Sums of squares for a spin-½ chain of period two with XXX, ZZ, XX, YY and Z terms

Each cell n ∈ ℤ has two spins ½, with Pauli matrices (Xₙ, Yₙ, Zₙ) and (X′ₙ, Y′ₙ, Z′ₙ), and

H = Σₙ [X′ₙXₙ₊₁X′ₙ₊₁ − Z′ₙZₙ₊₁ − 1.5 (XₙX′ₙ + YₙY′ₙ) − Z′ₙ].

Bound the ground-state energy per cell, e, by writing H as a constant plus squares.

Bounds are rounded outwards (lower ones down, upper ones up). Gaps come from the printed numbers.

Term by term, e ≥ −6. Anticommuting terms do better: (X′₁X₂X′₂ − 1.5Y₁Y′₁ − Z′₁)² = 4.25 and (−Z′₁Z₂ − 1.5X₁X′₁)² = 3.25, so e ≥ −√4.25 − √3.25 ≥ −3.865.

A square A†A has a nonnegative mean, and a Pauli string's lies in [−1, 1]. Write ≃ for equality once summed over translates.
A = 8X₁ − 10X′₁ − 3iY′₁ + 2iY₁Z′₁ − 2X′₁Z₂ − 4iY′₁Z₂ − iY₂X′₂ has A†A = 198 − 76Z′₁ + 64Z₂ − 160X₁X′₁ − 40Y₁Y′₁ − 32Z₁Z′₁ − 92Z′₁Z₂ − 32X₁X′₁Z₂ − 8Y₁Y′₁Z₂ + 4X′₁X₂X′₂ + 6Y′₁Y₂X′₂ − 4Y₁Z′₁Y₂X′₂ ≃ 198 + 64Z₁ − 76Z′₁ − 160X₁X′₁ − 40Y₁Y′₁ − 32Z₁Z′₁ − 92Z′₁Z₂ − 32X₁X′₁Z₂ − 8Y₁Y′₁Z₂ + 4X′₁X₂X′₂ + 6Y′₁Y₂X′₂ − 4Y₁Z′₁Y₂X′₂.
B = 8 + 2iY′₁Z₂ − 8X₂X′₂ − 3iX₂Y′₂ − 2iY₂X′₂ − 2Z′₂Z₃ has B†B = 149 − 32Z₂ − 48Z′₂ − 128X₂X′₂ + 12Z₂Z′₂ − 32Z′₂Z₃ − 32Y′₁Y₂X′₂ + 12X₂X′₂Z₃ − 8Y₂Y′₂Z₃ ≃ 149 − 32Z₁ − 48Z′₁ − 128X₁X′₁ + 12Z₁Z′₁ − 32Z′₁Z₂ + 12X₁X′₁Z₂ − 8Y₁Y′₁Z₂ − 32Y′₁Y₂X′₂.
C = 1 − 8X′₁ − 2iY′₁ + 6iY₁Z′₁ − 2iY′₁Z₂ − Z′₁Z₂ − 5X₂X′₂ has C†C = 135 − 12X′₁ − 32Z′₁ + 8Z₂ − 96Y₁Y′₁ + 4X′₁Z₂ − 34Z′₁Z₂ − 10X₂X′₂ + 80X′₁X₂X′₂ + 20Y′₁Y₂X′₂ ≃ 135 + 8Z₁ − 12X′₁ − 32Z′₁ − 10X₁X′₁ − 96Y₁Y′₁ + 4X′₁Z₂ − 34Z′₁Z₂ + 80X′₁X₂X′₂ + 20Y′₁Y₂X′₂.
D = 5 + 7X′₁ + 2iY′₁ − 8iY₁Z′₁ − 2X′₁Z₂ − 6iY′₁Z₂ − 5Z′₁Z₂ + 8iY₁Z₂ has D†D = 271 + 130X′₁ − 52Z′₁ − 52Z₂ − 208Y₁Y′₁ − 40X′₁Z₂ − 86Z′₁Z₂ + 64Y₁Y′₁Z₂ ≃ 271 − 52Z₁ + 130X′₁ − 52Z′₁ − 208Y₁Y′₁ − 40X′₁Z₂ − 86Z′₁Z₂ + 64Y₁Y′₁Z₂.
The summand of H is then ≃ 0.00291 A†A + 0.007 B†B + 0.012 C†C + 0.00111 D†D − 3.53999 − 0.00052 Z₁ − 0.0003 X′₁ − 0.00112 Z′₁ − 0.0184 X₁X′₁ − 0.00072 Y₁Y′₁ + 0.00912 Z₁Z′₁ − 0.0036 X′₁Z₂ − 0.00482 Z′₁Z₂ + 0.00912 X₁X′₁Z₂ + 0.00824 Y₁Y′₁Z₂ + 0.02836 X′₁X₂X′₂ − 0.03346 Y′₁Y₂X′₂ + 0.01164 Y₁Z′₁Y₂X′₂, so e ≥ −3.66941, after subtracting the sizes of the leftover strings.

Matrix-product states of bond dimension χ give e ≤ −3.4773 (χ = 2), −3.4812 (χ = 4) and −3.4813 (χ = 8 to 32). From its unrounded means, the best has ⟨A†A⟩ = 10.4, ⟨B†B⟩ = 3.4, ⟨C†C⟩ = 3.5 and ⟨D†D⟩ = 9.3. With their weights these contribute 0.030 + 0.024 + 0.042 + 0.010 = 0.106 to its excess of about 0.188 over −3.66941, and the leftover strings the rest. The best product state found has −2.6607, which puts the correlation energy at about 0.8206. Gaps to −3.4813 below are fractions of that.

A semidefinite program finds the best squares built from all strings, of limited length, in a window of sites (ordered 1, 1′, 2, …), with leftover terms of H bounded by their size:

most factors | most sites spanned | window | strings | e ≥ | gap | time
1 | 1 | 4 | 13 | −5.072 | 194% | 0.02 s
1 | 1 | 12 | 37 | −5.072 | 194% | 0.03 s
2 | 2 | 4 | 40 | −3.553 | 8.7% | 0.04 s
2 | 2 | 10 | 112 | −3.497 | 1.9% | 0.8 s
2 | 3 | 6 | 100 | −3.4873 | 0.73% | 0.4 s
3 | 3 | 4 | 112 | −3.553 | 8.7% | 0.2 s
3 | 3 | 6 | 208 | −3.48471 | 0.42% | 4 s
2 | 3 | 10 | 184 | −3.4831 | 0.22% | 6 s

So −3.4831 ≤ e ≤ −3.4813. The lower bound comes from the row (2, 3, 10), by a separate certificate that is not printed. The row (2, 3, 6) falls from −3.4873 to −3.4895 when the squares may not use X′ₙ anywhere, −3.4886 without Zₙ, −3.4884 without ZₙY′ₙ, −3.4881 without Xₙ, −3.4881 without Z′ₙ, −3.4880 without Y′ₙ, −3.4880 without YₙZ′ₙ and −3.4879 without YₙX′ₙ. Other strings, which it uses no more than these, were not tested.

uncertified mean | best row's optimum | trial state
X′ₙXₙ₊₁X′ₙ₊₁ | −0.553 | −0.551
Z′ₙZₙ₊₁ | 0.156 | 0.150
XₙX′ₙ | 0.946 | 0.948
YₙY′ₙ | 0.785 | 0.786
Z′ₙ | 0.180 | 0.179
Zₙ | −0.101 | −0.102
X′ₙ | −0.546 | −0.549
ZₙZ′ₙ | −0.806 | −0.807
X′ₙZₙ₊₁ | 0.056 | 0.056